The anatomy of a DQG certificate for C₂N₂O (SMILES O=C=NC#N) with C1–O at 1.7 Å, (10e, 10o)

The model geometry is planar Cs, with these bond lengths in Å: C1–O 1.14; C1–N1 1.24; C2–N1 1.25; C2–N2 1.15. Angles: O–C1–N1 180°, N1–C2–N2 180°, C2–N1–C1 158°. From there C1–O is set to 1.7 Å, the pieces moving rigidly. H is the Coulomb Hamiltonian of 10 electrons in the 10 natural orbitals of a ¹A′ CASSCF/cc-pVDZ solution, with 12 inner orbitals (11 a′, 1 a″) kept full. This finite model is defined by its integrals in double precision, and its lower bounds say nothing about the continuum.

Orbitals (Cs labels; main atomic weights):
1 (a″): π(C–N); N1 2p 44%, C2 2p 31%
2 (a′): in-plane π(C–N); N1 2p 43%, C2 2p 31%
3 (a′): σ(C1–O); C1 2s 36%, O 2p 33%, C1 2p 21%
4 (a′): in-plane π(C1–N1, C2–N2); N2 2p 39%, N1 2p 23%, C2 2p 18%
5 (a″): π(C1–N1, C2–N2); N2 2p 39%, N1 2p 23%, C1 2p 19%
6 (a″): π*(C1–N1, C2–N2); C1 2p 39%, N2 2p 31%
7 (a′): in-plane π*(C1–N1, C2–N2); C1 2p 40%, N2 2p 30%
8 (a′): σ*(C1–O); O 2p 59%, C1 2s 18%
9 (a′): in-plane π*(C–N); C2 2p 28%, C1 2p 26%, N1 2p 22%
10 (a″): π*(C–N); C2 2p 32%, C1 2p 25%, N1 2p 25%

The determinant Φ with occupations |2222200000⟩ lies at −259.2774 hartree. E is H's lowest singlet eigenvalue, in millihartree (mEh) from there, and −E will be called the correlation energy. Which spin and symmetry blocks of the D, Q and G conditions carry the lower bound, and which squares hold its slack?

Energy bounds are rounded outwards (lower ones down, upper ones up). The gaps and percentages that follow come from the printed numbers, except the channels' shares in Φ and Ψ, which are rounded to add up to 100%.

⟨H⟩ is linear in the one- and two-electron density matrices (the moments), so its minimum under conditions that every state obeys is a lower bound, here certified in interval arithmetic. The minimizing moments are called the optimum. With annihilators a, occupations n = a†a and their total N, ⟨B†B⟩ ≥ 0 for any linear combination B of monomials aa (D), a†a† (Q) or a†a (G). The moments are spin-invariant, and obey the sum rules ⟨X(N − 10)⟩ = ⟨XS_z⟩ = 0 for X = 1 or a†a. So the 10 electrons form 15 singlet and 30 triplet pairs, as do the 10 holes. The singlet operators are P(p,q) = (a_p↑a_q↓ + a_q↑a_p↓)/√2, P(p,p) = a_p↑a_p↓ and C(p,q) = (a†_p↑a_q↑ + a†_p↓a_q↓)/√2, and the triplets are represented by R(p,q) = a_p↑a_q↑ and M(p,q) = a†_p↑a_q↓. Each condition thus splits into a singlet and a triplet channel, which are matrices with a row for each operator.

Full CI (9,772 ¹A′ functions) gives a state Ψ with the leading weights |2222200000⟩ 0.854, |2202200200⟩ 0.018, |2221111000⟩ 0.015, |1222110001⟩ 0.012, |2222020000⟩ 0.011, |2121201010⟩ 0.011 and occupations 1.955, 1.955, 1.940, 1.920, 1.919, 0.081, 0.079, 0.057, 0.048, 0.047. Ψ proves E ≤ −193.4 and is numerically exact, so a lower bound's gap to that is its own slack. DQG gives E ≥ −222.4 in 3.7 s, a gap of 29.0 mEh, or 15% of the correlation energy.

The multipliers found write H − L = Σ w B†B, with L the bound and w ≥ 0 in mEh, up to the sum rules and the spin average. So in Φ the squares add up to −L = 222.4 mEh. These are the largest, with the leading terms of each normalized B (all such details are uncertified).
block | terms of B that annihilate Φ | its other terms | w | ⟨B†B⟩ in Φ | product
G singlet A′ | 0.42 C(5,10) − 0.41 C(4,9) + 0.36 C(1,6) + … | −0.27 C(3,3) + 0.15 C(2,2) + 0.15 C(1,1) + 0.13 C(10,5) − 0.12 C(9,4) + … | 1103 | 0.063 | 69.5
G singlet A′ | 0.53 C(1,10) − 0.51 C(2,9) + 0.27 C(4,7) + … | 0.11 C(10,1) − 0.10 C(9,2) + 0.10 C(6,5) + 0.10 C(7,4) + 0.05 C(6,1) + … | 689 | 0.051 | 35.1
G singlet A′ | 0.35 C(6,10) − 0.32 C(7,9) − 0.31 C(5,6) + … | −0.30 C(3,3) + 0.12 C(5,5) + 0.12 C(4,4) − 0.09 C(6,5) − 0.09 C(7,4) + … | 1664 | 0.019 | 31.6
G singlet A′ | 0.68 C(3,8) + 0.34 C(8,8) + 0.18 C(3,9) + … | 0.31 C(3,3) + 0.13 C(8,3) − 0.08 C(5,5) − 0.08 C(1,1) − 0.08 C(4,4) + … | 429 | 0.033 | 14.2
That is 68% of the sum.

In Ψ they add up to the gap, and the bound would be exact if every B annihilated Ψ. These are the largest there.
block | terms of B that annihilate Φ | its other terms | w | ⟨B†B⟩ in Ψ | product
G singlet A′ | 0.42 C(5,10) − 0.41 C(4,9) + 0.36 C(1,6) + … | −0.27 C(3,3) + 0.15 C(2,2) + 0.15 C(1,1) + 0.13 C(10,5) − 0.12 C(9,4) + … | 1103 | 0.0025 | 2.76
G singlet A′ | 0.53 C(1,10) − 0.51 C(2,9) + 0.27 C(4,7) + … | 0.11 C(10,1) − 0.10 C(9,2) + 0.10 C(6,5) + 0.10 C(7,4) + 0.05 C(6,1) + … | 689 | 0.0039 | 2.69
G singlet A′ | 0.35 C(6,10) − 0.32 C(7,9) − 0.31 C(5,6) + … | −0.30 C(3,3) + 0.12 C(5,5) + 0.12 C(4,4) − 0.09 C(6,5) − 0.09 C(7,4) + … | 1664 | 0.0015 | 2.50
G triplet A′ | 0.63 M(3,8) − 0.57 M(3,3) + 0.17 M(3,9) + … | −0.12 M(8,3) + 0.06 M(6,5) + 0.06 M(7,4) − 0.03 M(9,3) + 0.03 M(10,1) + … | 382 | 0.0031 | 1.18
That is 31% of the sum.

Each channel's share of those two sums, over all its squares before rounding, and the bound without it:
channel | rows | in Φ | in Ψ | E ≥ without it | factor on the gap
D singlet | 55 | 8% | 7% | −229.1 | ×1.23
D triplet | 45 | < 1% | 4% | −223.9 | ×1.05
Q singlet | 55 | 8% | 6% | −228.6 | ×1.21
Q triplet | 45 | 1% | 7% | −223.9 | ×1.05
G singlet | 100 | 71% | 61% | −2846 | ×91.5
G triplet | 100 | 12% | 15% | −240.8 | ×1.63

Without the G singlet, the optimum violates G, for example on orbitals 2 [in-plane π(C–N)], 4 [in-plane π(C1–N1, C2–N2)], 6 [π*(C1–N1, C2–N2)], 7 [in-plane π*(C1–N1, C2–N2)], 9 [in-plane π*(C–N)] and 10 [π*(C–N)]. Take B₁ = a†₄↑a₂↑, B₂ = a†₆↑a₁₀↑ and B₃ = a†₇↑a₉↑.
rounded mean of | Ψ | optimum
B₁†B₁ = n₂↑(1−n₄↑) = n₂↑ − n₂↑n₄↑ | 0.039 | 0.321
B₂†B₂ = (1−n₆↑)n₁₀↑ = n₁₀↑ − n₆↑n₁₀↑ | 0.022 | 0.201
B₃†B₃ = (1−n₇↑)n₉↑ = n₉↑ − n₇↑n₉↑ | 0.023 | 0.176
B₁†B₂ = a†₂↑a₄↑a†₆↑a₁₀↑ = a†₂↑a†₆↑a₁₀↑a₄↑ | −0.003 | −0.236
B₁†B₃ = a†₂↑a₄↑a†₇↑a₉↑ = a†₂↑a†₇↑a₉↑a₄↑ | 0.011 | 0.316
B₂†B₃ = a†₁₀↑a₆↑a†₇↑a₉↑ = −a†₇↑a†₁₀↑a₉↑a₆↑ | −0.001 | 0.185
For B = B₁ + B₂ − B₃, the last column gives ⟨B†B⟩ = 0.321 + 0.201 + 0.176 − 2×0.236 − 2×0.316 − 2×0.185 = −0.776, against 0.058 in Ψ.

Without the G triplet, the optimum violates G, for example on orbital 3 [σ(C1–O)]. For B = a†₃↑a₃↓, B†B = (1−n₃↑)n₃↓ = n₃↓ − n₃↑n₃↓ has the mean 0.004 in Ψ, but −0.006 in that optimum.

Without the D singlet, the optimum violates D, for example on orbitals 4 [in-plane π(C1–N1, C2–N2)] and 7 [in-plane π*(C1–N1, C2–N2)]. Take B₁ = a₄↓a₄↑ and B₂ = a₇↓a₇↑.
rounded mean of | Ψ | optimum
B₁†B₁ = n₄↑n₄↓ | 0.936 | 0.929
B₂†B₂ = n₇↑n₇↓ | 0.016 | 0.012
B₁†B₂ = a†₄↑a†₄↓a₇↓a₇↑ | −0.102 | −0.127
In the last column the cross term's size exceeds the Cauchy–Schwarz limit √(0.929×0.012) = 0.106. For B = B₁ + 6B₂, ⟨B†B⟩ = 0.929 + 36×0.012 − 12×0.127 = −0.163, against 0.288 in Ψ.

Without the Q singlet, the optimum violates Q, for example on orbitals 3 [σ(C1–O)], 4 [in-plane π(C1–N1, C2–N2)] and 7 [in-plane π*(C1–N1, C2–N2)]. Take B₁ = a†₇↑a†₇↓, B₂ = a†₃↑a†₃↓ and B₃ = a†₄↑a†₄↓.
rounded mean of | Ψ | optimum
B₁†B₁ = (1−n₇↑)(1−n₇↓) = 1 − n₇↑ − n₇↓ + n₇↑n₇↓ | 0.937 | 0.932
B₂†B₂ = (1−n₃↑)(1−n₃↓) = 1 − n₃↑ − n₃↓ + n₃↑n₃↓ | 0.026 | 0.032
B₃†B₃ = (1−n₄↑)(1−n₄↓) = 1 − n₄↑ − n₄↓ + n₄↑n₄↓ | 0.016 | 0.015
B₁†B₂ = a₇↓a₇↑a†₃↑a†₃↓ = a†₃↑a†₃↓a₇↓a₇↑ | −0.020 | −0.075
B₁†B₃ = a₇↓a₇↑a†₄↑a†₄↓ = a†₄↑a†₄↓a₇↓a₇↑ | −0.102 | −0.125
B₂†B₃ = a₃↓a₃↑a†₄↑a†₄↓ = a†₄↑a†₄↓a₃↓a₃↑ | 0.003 | −0.003
For B = B₁ + 2B₂ + 5B₃, the last column gives ⟨B†B⟩ = 0.932 + 4×0.032 + 25×0.015 − 4×0.075 − 10×0.125 − 20×0.003 = −0.175, against 0.401 in Ψ.

Without the D triplet, the optimum violates D, for example on orbitals 4 [in-plane π(C1–N1, C2–N2)], 5 [π(C1–N1, C2–N2)], 6 [π*(C1–N1, C2–N2)] and 7 [in-plane π*(C1–N1, C2–N2)]. Take B₁ = a₅↑a₄↑ and B₂ = a₇↑a₆↑.
rounded mean of | Ψ | optimum
B₁†B₁ = n₄↑n₅↑ | 0.9246 | 0.9120
B₂†B₂ = n₆↑n₇↑ | 0.0050 | 0.0025
B₁†B₂ = a†₄↑a†₅↑a₇↑a₆↑ | 0.0471 | 0.0670
In the last column the cross term's size exceeds the Cauchy–Schwarz limit √(0.9120×0.0025) = 0.0477. For B = B₁ − 10B₂, ⟨B†B⟩ = 0.9120 + 100×0.0025 − 20×0.0670 = −0.1780, against 0.4826 in Ψ.

Dropping a single symmetry block of G gives these lower bounds, and factors on the gap.
symmetry | rows | singlet | triplet
A′ | 52 | −2822 (×90.6) | −239.9 (×1.60)
A″ | 48 | −233.7 (×1.39) | −223.5 (×1.04)